The best shape of cluster for the t–J model on the square lattice of columnar dimers at n = 1/2

Spin-½ electrons move on an infinite two-dimensional lattice with sites A and B in each cell, and the operators c are projected so that no site is doubly occupied. Each cell's bonds, with the far end's cell offset in brackets, are of three types:
  α (dimers): A–B, with t = 1, J = 0.4
  β (between dimers): B–A(1,0), with t = 0.5, J = 0.1
  γ (between dimers): A–A(0,1), B–B(0,1), with t = 0.5, J = 0.1
Each site has four bonds.

  H = Σ_bonds [−t T_ij + J(S_i·S_j − (1/4) n_i n_j)],

with T_ij = Σ_σ (c†_iσ c_jσ + h.c.), n_i = n_i↑ + n_i↓ and S_i the spin at i. There are n = 1/2 electrons per site, or 1 per cell, and e is the ground-state energy per site.

Which of these clusters of five sites gives the highest lower bound on e? Sites are named by position, so B10 is site B of cell (1,0).
  (a) B00 B01 A10 B10 A20
  (b) A00 B00 A01 A02 A10
  (c) A00 A01 B01 B02 A12
  (d) A00 B00 A01 A10 A11
  (e) A00 B00 B01 B02 A11
  (f) B00 A01 B01 B02 A11
  (g) A00 B00 B01 A11 B11
  (h) A00 B00 B01 A10 B10
  (i) A00 B00 A01 B01 A10

Bounds are rounded outwards (lower ones down, upper ones up). Gaps come from the printed numbers.

Averaging a ground state over the lattice's symmetries keeps its energy and gives equivalent terms equal means. All sites are equivalent. So if a cluster operator h has the same total coefficient, for each type of term, as one cell of H − μ Σ n_i, then 2e − μ = ⟨h⟩, which is at least the lowest level λ of h over all sectors of particle number and Sᶻ. Each bound has its own best μ, and a cluster's means refer to a mixture of the lowest states of h with the right density. A cell has one α bond, one β bond and two γ bonds, so with the sites numbered as listed, equal weights are:
cluster | bonds | shape | weight of a bond (α, β, γ) | of a site
(a) | α 34, β 13 45, γ 12 | path | 1, 1/2, 2 | 2/5
(b) | α 12, β 25, γ 13 34 | path | 1, 1, 1 | 2/5
(c) | α 23, β 45, γ 12 34 | path | 1, 1, 1 | 2/5
(d) | α 12, β 24, γ 13 45 | path | 1, 1, 1 | 2/5
(e) | α 12, β 35, γ 23 34 | tree | 1, 1, 1 | 2/5
(f) | α 23, β 35, γ 13 34 | star | 1, 1, 1 | 2/5
(g) | α 12 45, β 34, γ 23 | path | 1/2, 1, 2 | 2/5
(h) | α 12 45, β 24, γ 23 | tree | 1/2, 1, 2 | 2/5
(i) | α 12 34, β 25, γ 13 24 | 4-ring, one dangling site | 1/2, 1, 1 | 2/5

Upper bounds come from trial states. Uncorrelated sites, filled at random, have energy −7/320. A Fermi sea with one fixed spin direction on each site (a net spin of 0.25 per site) gives e ≤ −0.5551. Separate strips holding 7/8 of the bonds, in matrix-product states of bond dimension 120, give e ≤ −0.6266. A gap is the distance from a lower bound to −0.6266, relative to the energy −7/320 + 0.6266 ≈ 0.6047 gained over the uncorrelated sites.

Each bound is at its best μ. N lists the particle numbers in one optimal mixture, with uncertified probabilities.
cluster | equal weights | optimized weights | gap | N | seconds
(a) | −1.0389 | −1.0345 | 67% | 2 (0.50), 3 (0.50) | 0.1
(b) | −0.8997 | −0.8774 | 41% | 2 (0.50), 3 (0.50) | <0.1
(c) | −0.8997 | −0.8922 | 44% | 2 (0.50), 3 (0.50) | <0.1
(d) | −0.8997 | −0.8833 | 42% | 2 (0.50), 3 (0.50) | <0.1
(e) | −0.9174 | −0.8955 | 44% | 2 (0.50), 3 (0.50) | <0.1
(f) | −0.8047 | −0.8025 | 29% | 2 (0.50), 3 (0.50) | <0.1
(g) | −0.8995 | −0.8828 | 42% | 2 (0.50), 3 (0.50) | <0.1
(h) | −0.8936 | −0.8555 | 38% | 2 (0.50), 3 (0.50) | <0.1
(i) | −0.8380 | −0.8257 | 33% | 2 (0.50), 3 (0.50) | 0.1

Cluster (f) is best either way. More bonds do not settle it: (i) has 5, against 4 in (f). Reweighting helps (h) most, by 0.0381.

The weights of (a), at μ = −0.28, round to
  h = −T_34 − 0.34 T_13 − 0.16 T_45 − T_12 + 0.4 S_3·S_4 + 0.06 S_1·S_3 + 0.04 S_4·S_5 + 0.2 S_1·S_2 − 0.1 n_3 n_4 − 0.03 n_1 n_3 + 0.005 n_4 n_5 − 0.05 n_1 n_2 + 0.11 n_1 + 0.07 n_2 + 0.2 n_3 + 0.18 n_4.
With 0, 1, 2, … electrons the lowest levels are about 0.00, −1.05, −1.788, −1.790, −1.06, −0.07. The proved minimum gives e ≥ [−1.7902 − 0.28]/2 = −1.0351. A separate certificate, not shown, has less rounded coefficients, and its own minimum over all particle numbers gives −1.0345.

The weights of (i), at μ = 0.01, round to
  h = −0.75 T_12 − 0.25 T_34 − 0.5 T_25 − 0.31 T_13 − 0.69 T_24 + 0.31 S_1·S_2 + 0.09 S_3·S_4 + 0.1 S_2·S_5 + 0.16 S_1·S_3 + 0.04 S_2·S_4 − 0.06 n_1 n_2 − 0.04 n_3 n_4 − 0.025 n_2 n_5 − 0.11 n_1 n_3 + 0.06 n_2 n_4 + 0.08 n_1 + 0.01 n_3 − 0.12 n_4 + 0.01 n_5.
The levels are about 0.00, −1.20, −1.662, −1.661, −1.42, −0.53. The proved minimum gives e ≥ [−1.6620 + 0.01]/2 = −0.8260. A separate certificate with less rounded coefficients gives −0.8257.

For (f), at μ = 0.088, h is the sum over rows of the coefficient times the average of the operators.
operators | equal share | mean at equal shares (uncertified) | optimized coefficient, rounded
n_i, total −0.176:
  n_1, n_4 | 2/5 | 0.48 | −0.184
  n_2 | 1/5 | 0.52 | −0.029
  n_3 | 1/5 | 0.53 | 0.129
  n_5 | 1/5 | 0.48 | −0.092
The terms that leave no choice add −T_23 − 0.5 T_35 − (T_13 + T_34)/2 + 0.4 S_2·S_3 − 0.1 n_2 n_3 + 0.1 S_3·S_5 − 0.025 n_3 n_5 + 0.2(S_1·S_3 + S_3·S_4)/2 − 0.05(n_1 n_3 + n_3 n_4)/2.
The levels are about 0.00, −1.29, −1.693, −1.693, −1.656, −0.68. The proved minimum gives e ≥ [−1.6931 + 0.088]/2 ≥ −0.8026. A separate certificate with less rounded coefficients gives −0.8025. Equal weights let ⟨n_3⟩ exceed ⟨n_5⟩ by 0.05, and the optimum brings both to about 0.50.

The gap 0.1759 of (f) splits among the terms of H by the difference of their uncertified means:
term | coefficient per site | mean in the bound | in the best trial state | part of the gap
T_ij on α bonds | −0.5 | 0.717 | 0.808 | −0.046
T_ij on β bonds | −0.25 | 0.528 | 0.203 | 0.081
T_ij on γ bonds | −0.5 | 0.528 | 0.283 | 0.123
S_i·S_j on α bonds | 0.2 | −0.102 | −0.048 | 0.011
S_i·S_j on β bonds | 0.05 | −0.088 | −0.007 | 0.004
Four smaller terms, not listed, make up 0.003.

Two shapes can share H, each adding its own λ. Pairing (f) with (a), (b), (c), (d), (e), (g), (h) or (i) gains nothing at this precision.

Result: −0.8025 ≤ e ≤ −0.6266, a gap of 29%. The lower bound comes from the separate certificate for cluster (f). The best mean-field energy found, −0.5551, is too high by 0.0715 to 0.2474.

With J set to zero, the optimized bounds become (a) −1.0210, (b) −0.8366, (c) −0.8585, (d) −0.8431, (e) −0.8681, (f) −0.7557, (g) −0.8431, (h) −0.8165 and (i) −0.7816, so the lead is unchanged.